Ground state of 18 particles with the Riesz repulsion 1/r² in a hard-walled disc

18 identical classical particles are confined to the disc ρ ≤ 1 in 2 dimensions. Each of the 153 pairs adds v = 1/r², with r the straight-line distance. Enclose the lowest energy E₀ over all configurations.

Bounds, including the cost of any other n, are rounded outwards (lower ones down, upper ones up). Gaps come from the printed bounds.

The tangent in r² at r = 1.46 gives v ≥ 0.93826 − 0.22009r² (rounded outwards). All points lie in a ball of squared radius 1, so Σ_pairs r² ≤ 324, and E₀ ≥ 72. A regular 18-gon at ρ = 1 has the distances 0.347, 0.684, 1, 1.286, 1.532, 1.732, 1.879, 1.97, 2. Unrounded, they give v = 8.29, 2.14, 1.00, 0.605, 0.426, 0.333, 0.283, 0.258, 0.250, so E₀ ≤ 242.3.

The best of 600 numerical descents (2 mirror lines), with its particles grouped by ρ, and with distances and energies from the unrounded positions:
particles | ρ | azimuths φ (°) | nearest r | Σv within
4 | 0.418 | 77 167 257 347 | 0.58 to 0.59 | 14.30964
14 | 1 | 0 26 51 77 103 128 154 180 206 231 257 283 308 334 | 0.44 to 0.45 | 113.76231
Pairs between rows add 67.83010. The total, verified and rounded up, gives E₀ ≤ 195.903.

Let K(x, x′) = Σ_m K_m(ρ, ρ′) cos m(φ − φ′). If each K_m is a positive semidefinite form in a few functions of ρ, then Σ_ij K, with i = j included, is a sum of squares. Subtracting it and sharing the one-body terms among the pairs gives E₀ ≥ 153 min [v − 2K(x, x′) + W(x) + W(x′)] with W = −K(x, x)/17. With functions adapted to the trial configuration above, a semidefinite program picks K at sampled positions, and the minimum is then bounded rigorously on small cells that cover all positions. Its dual, the relaxed optimum, is a pair distribution that no configuration need have. The table gives its (uncertified) particle count and mean ρ in zones cut midway between the rows above. Gaps are relative to 18a|v′(a)| = 183, with a = 0.444 the median nearest distance.
functions for m = 0, 1, … | relaxed optimum | lower bound | gap | seconds
3 2 1 1 | 0.01 at 0.3, 17.99 at 1 | 128.1 | 37% | 5.3
4 2 2 2 1 1 1 | 2.42 at 0.33, 15.58 at 1 | 176.9 | 10% | 5.9
5 4 3 3 2 2 2 1 1 1 | 3.9 at 0.42, 14.1 at 1 | 193.17 | 1.5% | 6.9
7 5 5 5 4 4 3 3 2 2 2 1 1 1 1 | 4.17 at 0.43, 13.83 at 1 | 195.770 | 0.073% | 9.0
9 8 7 7 6 6 5 5 4 4 4 3 3 2 2 2 2 1 1 1 1 | 4.14 at 0.43, 13.86 at 1 | 195.793 | 0.060% | 12

A harmonic costs nothing on a thin ring where its own sum vanishes. On the trial's largest row, the unrounded angles give Σ_ij cos m(φ − φ′) = 0, 7×10⁻⁷, 0, 0.01, 0, 5×10⁻⁵, 0, 7×10⁻⁵, 0, 0.04, 0, 2×10⁻⁵, 0, 195.83 for m = 1 to 14. Of the best kernel's gap of 0.110 (with shares from unrounded values), 20% is the trial's Σ_ij K, led by m = 0 (10%) and m = 4 (8%). Passing from sampled positions to whole cells loses 62%, and the rest is pairs above the minimum.

The number n of particles with ρ < 0.71875 is 4 in the trial and 4.14 in the best kernel's relaxed optimum. Once n is fixed, pairs with two, one or no particles there can have separate minima. For n = 4 a new kernel gives 6 × 0.921402 + 56 × 1.280188 + 91 × 1.30347 ≥ 195.834. One more kernel is made for n = 0 to 3 together and one for n = 5 to 18 together (32 s in all), and each n takes the best bound from any kernel, the earlier ones included:
n | E, at least
0 to 1 | 208.868
2 | 204.873
3 | 199.266
4 | 195.834
5 | 196.972
6 | 199.783
7 to 18 | 202.589
Every ground state thus has n = 4, and any other n costs at least 1 more. In all, 195.834 ≤ E₀ ≤ 195.903, a gap of 0.038% against the tangent's 68%.